Young-diagram inequalities for an SU(3) strip with two sites, one triangle and one square per cell

For each n ∈ ℤ, the sites aₙ and bₙ have three states (colours), P swaps two sites, and

H = Σₙ [2 [P(aₙ, bₙ) + P(aₙ, aₙ₊₁) + P(aₙ, aₙ₊₂)] + P(bₙ, bₙ₊₂)].

Bound the ground-state energy per cell, e, in exact rationals.

Bounds are rounded outwards (lower ones down, upper ones up), but values after ≈ are rounded to the nearest. The gap and percentages come from the printed bounds.

Averaged over n, let x = ⟨P(aₙ, bₙ)⟩, y = ⟨P(aₙ, aₙ₊₁)⟩, z = ⟨P(aₙ, aₙ₊₂)⟩ and u = ⟨P(bₙ, bₙ₊₂)⟩, so that e = 2x + 2y + 2z + u. A block here is two groups of sites, with one coupling inside each and one between them. The sum P(A) of all swaps in a group equals Σ(column − row) over the boxes of its Young diagram, which has at most three rows and is written by row lengths. The swaps across are P(A; B) = P(A ∪ B) − P(A) − P(B), and α⊗β → γ gives the diagrams of A, B and A ∪ B. A block's lowest level, averaged over its images under the lattice's symmetries, is a linear inequality on the means, and a linear program combines these.

Single bonds give x ≥ −1, y ≥ −1, z ≥ −1 and u ≥ −1, so e ≥ −2 − 2 − 2 − 1 = −7. Such blocks of three gain nothing in x, y, z and u alone.

Blocks of four sites:
- P(a₁, b₂, a₃; a₂) is least for [21]⊗[1] → [211], at −2 − 0 = −2, so x + 2y ≥ −2 (the last optimum had −3).
- P(a₁, b₃; b₁, a₃) is least for [11]⊗[2] → [211], at −2 + 1 − 1 = −2, tied with [2]⊗[11] → [211] and [2]⊗[2] → [22], so 2x + z + u ≥ −2 (was −4).
- P(b₁, a₃, b₅; b₃) is least for [21]⊗[1] → [211], at −2 − 0 = −2, so x + 2u ≥ −2 (was −3).
- P(a₁, a₄; a₂, a₃) is least for [11]⊗[2] → [211], at −2 + 1 − 1 = −2, tied with [2]⊗[11] → [211] and [2]⊗[2] → [22], so y + z ≥ −1 (was −2).
Then e = (3/8)(x + 2y) + (3/4)(2x + z + u) + (1/8)(x + 2u) + (5/4)(y + z) ≥ −3/4 − 3/2 − 1/4 − 5/4 = −15/4 = −3.75. An optimal point is x = −1/2, y = −3/4, z = −1/4, u = −3/4.

Blocks of five sites:
- P(a₁, b₂, a₃, a₄; a₂) is least for [22]⊗[1] → [221], at −2 − 0 = −2, tied with [31]⊗[1] → [311], so x + 2y + z ≥ −2 (was −9/4).
Then e = (3/5)(x + 2y + z) + (3/5)(2x + z + u) + (1/5)(x + 2u) + (4/5)(y + z) ≥ −6/5 − 6/5 − 2/5 − 4/5 = −18/5 = −3.6. An optimal point is x = −2/5, y = −3/5, z = −2/5, u = −4/5.

Blocks of six sites:
- P(a₁, a₂, b₃, a₄, a₅; a₃) is least for [32]⊗[1] → [321], at 0 − 2 = −2, tied with [41]⊗[1] → [411], so x + 2y + 2z ≥ −2 (was −12/5).
Then e = (1/3)(x + 2y + z) + (2/3)(x + 2y + 2z) + (1/3)(2x + z + u) + (1/3)(x + 2u) ≥ −2/3 − 4/3 − 2/3 − 2/3 = −10/3 ≈ −3.3333. An optimal point is x = −2/3, y = −2/3, z = 0, u = −2/3.

Bring in the uncoupled p = ⟨P(aₙ, bₙ₊₁) + P(bₙ, aₙ₊₁)⟩/2, which must cancel in the end:
- 3P(a₁, b₂, a₃; a₂) − P(a₁, b₂, a₃) is least for [21]⊗[1] → [211], at 3(−2 − 0) − 0 = −6, tied with [3]⊗[1] → [31], so 3x + 6y − z − 2p ≥ −6.
- P(a₁, b₂, b₃, a₄; a₂, a₃) + P(a₂, a₃) is least for [22]⊗[2] → [222], at (−3 − 0 − 1) + 1 = −3, tied with [4]⊗[11] → [411], so 2x + 3y + 2z + 2p ≥ −3.
Then e = (41/50)(x + 2y + 2z) + (1/25)(3x + 6y − z − 2p) + (1/25)(2x + 3y + 2z + 2p) + (8/25)(2x + z + u) + (17/50)(x + 2u) ≥ −41/25 − 6/25 − 3/25 − 16/25 − 17/25 = −83/25 = −3.32. An optimal point is x = −16/25, y = −16/25, z = −1/25, u = −17/25, p = 7/50.

Bring in the uncoupled q = ⟨P(aₙ, bₙ₊₂) + P(bₙ, aₙ₊₂)⟩/2, r = ⟨P(aₙ, bₙ₊₄) + P(bₙ, aₙ₊₄)⟩/2 and t = ⟨P(bₙ, bₙ₊₄)⟩, which must cancel in the end:
- P(b₁, a₄, a₅; a₃, b₃, b₅) + 2P(a₃, b₃, b₅) is least for [111]⊗[111] → [222], at (−3 + 3 + 3) + 2×(−3) = −3, tied with four others, so 3x + y + z + 3u + 2p + 4q + t ≥ −3.
- 3P(b₁, a₃, a₅; b₃, b₅) + P(b₁, a₃, a₅) + 3P(b₃, b₅) is least for [21]⊗[11] → [221], at 3(−2 − 0 + 1) + 0 + 3×(−1) = −6, tied with [21]⊗[2] → [221] and [3]⊗[11] → [311], so 6x + z + 6u + 7q + r + 3t ≥ −6.
- 2P(b₁, a₃; b₃) − P(b₁, a₃) is least for [11]⊗[1] → [111], at 2(−3 + 1) − (−1) = −3, tied with [2]⊗[1] → [21], so 2x + 2u − q ≥ −3.
- 3P(b₁, a₃, b₅; b₃) − P(b₁, a₃, b₅) is least for [21]⊗[1] → [211], at 3(−2 − 0) − 0 = −6, tied with [3]⊗[1] → [31], so 3x + 6u − 2q − t ≥ −6.
- 2P(b₁, a₅; b₅) − P(b₁, a₅) is least for [11]⊗[1] → [111], at 2(−3 + 1) − (−1) = −3, tied with [2]⊗[1] → [21], so 2x − r + 2t ≥ −3.
Then e = (95/109)(x + 2y + 2z) + (4/109)(3x + y + z + 3u + 2p + 4q + t) + (4/109)(3x + 6y − z − 2p) + (27/109)(2x + z + u) + (1/109)(6x + z + 6u + 7q + r + 3t) + (5/109)(2x + 2u − q) + (9/109)(3x + 6u − 2q − t) + (1/109)(2x − r + 2t) ≥ −190/109 − 12/109 − 24/109 − 54/109 − 6/109 − 15/109 − 54/109 − 3/109 = −358/109 ≈ −3.2844. An optimal point is x = −72/109, y = −67/109, z = −6/109, u = −68/109, p = 21/109, q = 47/109, r = 55/109, t = −64/109.

All two-group blocks of up to six among nine consecutive sites (ordered a₁, b₁, a₂, …), with 13 unknowns, give e ≥ −3.2766 from 11 inequalities, a separate certificate that is not printed. The uncoupled p, q, r and t were picked with hindsight, by trying subsets of the means in this program's certificate.

From above, take products of antisymmetrized blocks. A swap is −1 inside one, and between blocks its mean is the chance of equal colours. Periods of 1, 2, 3 and 4 cells were searched.
- Single sites, repeated every three cells: give colour 1 to a₁, b₃, colour 2 to b₁, a₂ and colour 3 to b₂, a₃. Then x = 0, y = 0, z = 0 and u = 0, so e ≤ 0.
- Pairs, repeated every three cells: antisymmetrize a₁b₁ in colours {1, 2}, a₂b₂ in colours {1, 3} and a₃b₃ in colours {2, 3}. Then x = −1, y = 1/4, z = 1/4 and u = 1/4, so e ≤ −3/4 = −0.75.
- Up to three sites, repeated every three cells: antisymmetrize a₁a₂a₃ in a singlet and b₁b₃b₅ in a singlet. Then x = 1/3, y = (−2×1 + 1/3)/3 = −5/9, z = (−1 + 2×1/3)/3 = −1/9 and u = (−2×1 + 1/3)/3 = −5/9, so e ≤ −11/9 ≈ −1.2222.

Numerically, weighted clusters of 9 sites certify e ≥ −2.922 (1 s), and a matrix-product state of bond dimension 32 certifies e ≤ −2.061 (4 s). The gap between the rational bounds −3.2766 (from all two-group blocks) and −11/9 is 2.05, about 47% of the best upper bound's depth below the infinite-temperature energy of 7/3.

The matrix-product state has x = −0.320, y = −0.417, z = −0.104, u = −0.380, p = 0.364, q = 0.457, r = 0.352 and t = 0.213 (uncertified).

With coupling J on the u bonds, e = 2x + 2y + 2z + Ju. Leaving out the uncoupled pairs, the inequalities above give:

J | optimal x, y, z, u | e ≥
0 to 1/2 | −1, −1/2, 0, 0 | −3
1/2 to 2 | −2/3, −2/3, 0, −2/3 | −8/3 − (2/3)J
2 to 8 | 0, −4/5, −1/5, −1 | −2 − J